The scattering length of the Woods–Saxon potential of radius 8 in the s wave, bounded by its Born series

In the continuum in three dimensions, H = −∇² + g v(r) (ħ = 1, mass ½), with v(r) = 1/(1 + e^(r − 8)). At zero energy and ℓ = 0 the radial function R approaches 1 − a/r. How tightly do N Born terms confine a at g = 0.5 and g = −0.022, and what changes with ℓ = 1?

Bounds are rounded outwards (lower ones down, upper ones up), as is the limit on the eigenvalues x, but coefficients in formulas go to the nearest. Percentages, except shares of μ, come from the printed numbers.

In the Born series a = m₀g − m₁g² + m₂g³ − …, each order inserts v and the zero-energy Green function 1/max(r, s) once more. Piecewise Taylor polynomials enclose these nested integrals in 0.7 s:

m₀ = ∫ r² v dr ≈ 196.9863
m₁ ≈ 5070.888, m₂ ≈ 133911.5, m₃ ≈ 3544658, m₄ ≈ 9.385233×10⁷, m₅ ≈ 2.485016×10⁹, m₆ ≈ 6.579835×10¹⁰

These are moments of a positive measure μ on the eigenvalues x of the Birman–Schwinger kernel K = √v (−∇²)⁻¹ √v, and a = ∫ g dμ/(1 + gx). Here Tr K ≈ 33.645, which exceeds each x, so 0 < x < 1/0.029. For g > −0.029, Jensen's inequality for dμ shows that 196.986g/(1 + 25.7423g) is below a for repulsion and above it for attraction. For x dμ it gives a ≤ 196.986g − 5070.89g²/(1 + 26.4079g). For (1 − 0.029x)dμ, whose mean is (m₁ − 0.029m₂)/(m₀ − 0.029m₁) ≈ 23.7821, it gives a ≥ 160.901g/(1 + 23.7821g) + 36.0854g/(1 + 1000g/29). With m₀m₂ − m₁² ≈ 664830, m₀m₃ − m₁m₂ ≈ 1.9199×10⁷ and m₁m₃ − m₂² ≈ 4.2273×10⁷, the two-point Gauss rule sharpens the first formula to (196.986g + 617.674g²)/(1 + 28.8780g + 63.5850g²). Decimals are shown rounded, while these formulas, the Born sums and the bounds use unrounded ones. The tables use such rules for N moments, fixing nodes at the ends of the range as needed (Radau, Lobatto), and gaps are relative to a as found by direct integration.

At g = 0.5 the series diverges, its radius being below m₀/m₁ ≈ 0.03885:
N | Born sum | lower | upper | gap
1 | 98.49 | 5.39 | 98.5 | 1140%
2 | −1169 | 7.10 | 29.0 | 268%
3 | 15570 | 7.22 | 9.25 | 25%
4 | −206000 | 8.071 | 9.10 | 13%
5 | 2727000 | 8.079 | 8.202 | 1.5%
6 | −3.610×10⁷ | 8.1653 | 8.199 | 0.41%
7 | 4.779×10⁸ | 8.1655 | 8.16917 | 0.045%
Direct integration (uncertified) gives 8.16857, so the upper bound has 91% of the slack at N = 4.

At g = −0.022 the sector has no bound state, since 0.022 < 0.029:
N | Born sum | lower | upper | gap
1 | −4.334 | −18.0 | −4.3 | 134%
2 | −6.788 | −14.6 | −9.99 | 45%
3 | −8.214 | −10.72 | −10.190 | 5.2%
4 | −9.044 | −10.237 | −10.20265 | 0.34%
5 | −9.528 | −10.20329 | −10.2028120 | 0.0047%
Direct integration (uncertified) gives −10.2028151, so the four-term sum misses by 11% and the Gauss rule by 0.0016%.

With ℓ = 1, R approaches r − a/r²:
m₀ = ∫ r⁴ v dr/3 ≈ 3428.698
m₁ ≈ 17940.52, m₂ ≈ 109250.6, m₃ ≈ 683389.2
Now Tr K ≈ 11.215 and Tr K² ≈ 44.010, so 0 < x < 1/0.15. For g > −0.15, 1078.08g/(1 + 2.10533g) + 2350.62g/(1 + 20g/3) ≤ a ≤ 3428.70g − 17940.5g²/(1 + 6.08960g). At g = 0.5 that is 533 ≤ a ≤ 606, around the integrated 565.3, a gap of 13% instead of 25%. The Gauss rule (3428.70g + 6973.93g²)/(1 + 7.26645g + 6.15781g²) gives a ≥ 560.1. Numerically, the largest x is 1/0.1585 instead of 1/0.03777, and its share of μ 79% instead of 97%.